Zero-point energy of ¹¹⁵In⁸⁰Se from local energies

The ²Σ⁺ state of ¹¹⁵In⁸⁰Se, not rotating and with electron spin ignored, is modelled in cm⁻¹ on the whole line by

H = −0.9156 d²/dx² + V, V = 15380y² + 800y⁴, y = 1 − e⁻ˣ < 1.

Here x = 1.6(r − 2.431) for a bond length r in Å, and the reduced mass 47.134 u gives the kinetic coefficient K = 0.9156. V was fitted to B3LYP/def2-TZVPP energies from 2.24 to 2.73 Å (rms error 1 cm⁻¹ about its unrounded minimum) and made to keep a single well outside that range; the rounded numbers define H.

Enclose the lowest eigenvalue E₀, and test the spectroscopic formulas for ¹¹⁵In⁸⁰Se against it. All claims are about this model, not about experiment.

Bounds, including any figure marked "at least", are rounded outwards (lower ones down, upper ones up). Slacks and percentages come from the printed numbers.

Expanding, V = 15380(x² − x³ + 0.6353x⁴ + …). Perturbation theory then gives levels Y₀₀ + ωₑ(v + ½) − ωₑxₑ(v + ½)², with ωₑ = 2√(0.9156·15380) = 237.334599, ωₑxₑ = 0.844162 and Dunham's constant Y₀₀ = 0.017860.

A Morse curve D(y − η)² has levels (2v + 1)√(KD)(1 − η) − K(v + ½)². With D = 15386 and η = 0, V minus that curve is about −6y² + 800y⁴, which is at least −0.012 (lowest at y = 0.061). So

E₀ ≥ √(0.9156·15386) − 0.9156/4 − 0.012 ≥ 118.449.

For A = d/dx + W(y), H = K A†A + U with U = V − KW² + K(1 − y)dW/dy, so E₀ ≥ min U. A linear W repeats the Morse comparison. A term wy² in W keeps U bounded below for |w| < √(800/0.9156) = 29.6. Take

W = −0.5 + 129.63y,
U ≈ 118.4603 − 5.685y² + 800y⁴.

U has minima 118.4502 at y = −0.060 and 118.4502 at y = 0.060, so E₀ ≥ 118.450. That removes 4.0% of the Morse bound's slack. It is still 0.024 under the best upper bound below, 118.4740018. In an uncertified grid solution the discarded K⟨A†A⟩ accounts for 1.4×10⁻⁵ cm⁻¹, and the rest is the mean of U above the bound.

From above, take φ = exp(−129.2x − 129.7e⁻ˣ). Integrating by parts, 259.4⟨yⁿ⁺¹⟩ = (1 − n)⟨yⁿ⟩ + n⟨yⁿ⁻¹⟩, so ⟨y⟩ = 0.003855, ⟨y²⟩ = 0.003855050116, ⟨y³⟩ = 1.486×10⁻⁵ and ⟨y⁴⟩ = 4.446965×10⁻⁵. The kinetic energy is 0.9156·129.2/2, and

E₀ ≤ ⟨H⟩ ≈ 59.14776000 + 59.29067078 + 0.03557572, at most 118.4740065.

The local energy Hφ/φ ≈ 118.524 − 22.31y² + 800y⁴ has variance σ² = 0.0040589. Also V ≥ 15400y² − 0.2, which puts E₁ above 353.9. Temple's inequality, E₀ ≥ ⟨H⟩ − σ²/(E₁ − ⟨H⟩), then lowers ⟨H⟩ by 0.0040589/(353.9 − 118.4740065) ≈ 0.00001724, to E₀ ≥ 118.4739892.

Now multiply φ by a polynomial F(y). Any positive ψ gives Barta's bound E₀ ≥ min Hψ/ψ, which is the factorization with W = −ψ′/ψ; a linear program chooses F for it. Temple's bound uses the F of lowest energy (Ritz's). Each slack is the distance below 118.4740018, relative to the anharmonic shift |E₀ − ωₑ/2| = 0.193.

degree ≤ | Barta | slack | Temple | slack | Ritz (upper) | time
0 | 118.36 | 59% | 118.4739892 | 0.0065% | 118.4740065 | 100 ms
2 | 118.449 | 13% | 118.473989 | 0.0066% | 118.4740055 | 400 ms
4 | 118.450 | 12% | 118.4740015 | 0.00016% | 118.4740018 | 500 ms
6 | 118.47354 | 0.24% | 118.4740017 | 5.2×10⁻⁵% | 118.4740018 | 600 ms
8 | 118.473986 | 0.0082% | 118.4740017 | 5.2×10⁻⁵% | 118.4740018 | 1.3 s

Barta's certificate for degree ≤ 6 is F = 1 + 0.0002067y + 0.027773y² + 0.02686y³ − 0.825y⁴ − 0.595y⁵ + 0.366y⁶. Its local energy dips to 118.473545 at y = −0.122, 118.473545 at y = −0.010 and 118.473547 at y = 0.094, while φ has an rms width of 0.062 in y. Sturm's theorem shows that neither F nor (H − 118.47354)(Fφ)/φ has a root with y ≤ 1.

No Barta bound in the table passes Temple's for φ alone. For ¹¹⁵In⁸⁰Se the best enclosure is 118.4740017 ≤ E₀ ≤ 118.4740018 cm⁻¹. Hence ωₑ/2 = 118.667 is too high by at least 0.19, ωₑ/2 − ωₑxₑ/4 = 118.4563 is too low by at least 0.017 and ωₑ/2 − ωₑxₑ/4 + Y₀₀ = 118.474119 is too high by at least 0.00011.

Gaps and ratios use the printed bounds unless stated. Intermediate decimals and uncertified values are each rounded from full precision. The final lower bound is the table's at degree 6, and the worked certificates are lower rungs.